The order of the low levels of two electrons on three charges 2/3 (isosceles triangle with apex angle 120°, R = 4 bohr)

Two electrons move in the continuum around fixed point charges: X(1) and X(3) are each a distance R from X(2), at an angle of 120°, where R = 4. In atomic units Ĥ = h₁ + h₂ + 1/r₁₂, with h = −∇²/2 − (2/3)/r_X(1) − (2/3)/r_X(2) − (2/3)/r_X(3). Energies omit the Coulomb energy among the centres, 2·(4/9)/4 + (4/9)/6.928 ≈ 0.286. The point group is C2v, with X(1) at (0, 3.46, −0.67), X(2) at (0, 0, 1.33) and X(3) at (0, −3.46, −0.67). Levels are numbered 1¹A₁, 2¹A₁, … in each sector. How much of their order can be proved?

Bounds are rounded outwards (lower ones down, upper ones up). Gaps come from the printed numbers.

The states of h below −0.101 are counted by the eigenvalues above 1 of its Birman–Schwinger kernel. Expanding that in 1518 Sturmians, with a bound on the rest, shows that eigenvalue number 29 is at most 0.978, so there are only 28: 12×a₁ + 7×b₂ + 6×b₁ + 3×a₂. Gaussian orbitals |i⟩ approximate those, and 3×b₁ + 5×a₁ + 3×b₂ + a₂ more allow for correlation. Bounds on their residuals prove h ≥ Σ eᵢ|i⟩⟨i| − 0.101(1 − P), where P projects on all 40. These are the main ones used below, with their radius about the centre of charge, their mean inverse distance from each kind of centre (which shows where they sit) and their e:

orbital | √⟨r²⟩ | ⟨1/r_X(1)⟩ | ⟨1/r_X(2)⟩ | e
1a₁ | 2.82 | 0.31 | 0.58 | −0.5812
1b₂ | 3.98 | 0.44 | 0.26 | −0.4728
2a₁ | 3.96 | 0.36 | 0.44 | −0.4036
1b₁ | 4.63 | 0.21 | 0.27 | −0.2978

Without repulsion a configuration has its bare energy, the sum of its e. A state with an electron outside P is only known to lie above −0.5812 − 0.101 = −0.6822, a ceiling on every bound from these orbitals. Bazley's projection restores part of the repulsion: by Cauchy–Schwarz, 1/r₁₂ is at least the operator that is (Q r₁₂ Q)⁻¹ on a set Q of configurations and 0 elsewhere, so that replacement lowers every level. Here Q holds all 1600 products, and the true Ĥ in the same space gives upper bounds (15 s). Each gap is relative to the level's distance below the one-electron ion at −0.580.

level | leading configuration (uncertified) | its bare energy | lower | upper | gap
1¹A₁ | (1a₁)² 68% | −0.5812 − 0.5812 = −1.1624 | −0.888 | −0.883 | 1.7%
1³B₂ | 1a₁ 1b₂ 92% | −0.5812 − 0.4728 = −1.0540 | −0.863 | −0.859 | 1.4%
1¹B₂ | 1a₁ 1b₂ 78% | −0.5812 − 0.4728 = −1.0540 | −0.784 | −0.777 | 3.6%
1³A₁ | 1a₁ 2a₁ 93% | −0.5812 − 0.4036 = −0.9848 | −0.771 | −0.766 | 2.7%
2¹A₁ | (1b₂)² 39% | −0.4728 − 0.4728 = −0.9456 | −0.746 | −0.739 | 4.4%
2³B₂ | 1b₂ 2a₁ 89% | −0.4728 − 0.4036 = −0.8764 | −0.695 | −0.690 | 4.5%
1³B₁ | 1a₁ 1b₁ 80% | −0.5812 − 0.2978 = −0.8790 | −0.691 | −0.688 | 2.8%

The same calculation puts every other level at −0.683 or above, so exactly 3·1 + 4·3 = 15 states lie lower, counting each level's spin and spatial degeneracy. The proved order is 1¹A₁ < 1³B₂ < 1¹B₂ < 1³A₁ < 2¹A₁ < {2³B₂, 1³B₁}, with overlapping enclosures in braces.

Separate Temple–Lehmann bounds with correlated Gaussians narrow 1¹A₁ to [−0.88359870, −0.88359434], 1³B₂ to [−0.85987570, −0.85987364] and 1¹B₂ to [−0.77868475, −0.77867524].

Where one configuration makes up at least half of both a triplet and a singlet of the same symmetry, the best of these enclosures test Hund's rule. The means are those of the pure configuration in each spin:

configuration | levels | ⟨r₁₂⟩ | ⟨1/r₁₂⟩ | singlet − triplet | lower level
1a₁ 1b₂ | 1³B₂, 1¹B₂ | 5.38, 3.71 | 0.212, 0.352 | [0.08118889, 0.08120046] | triplet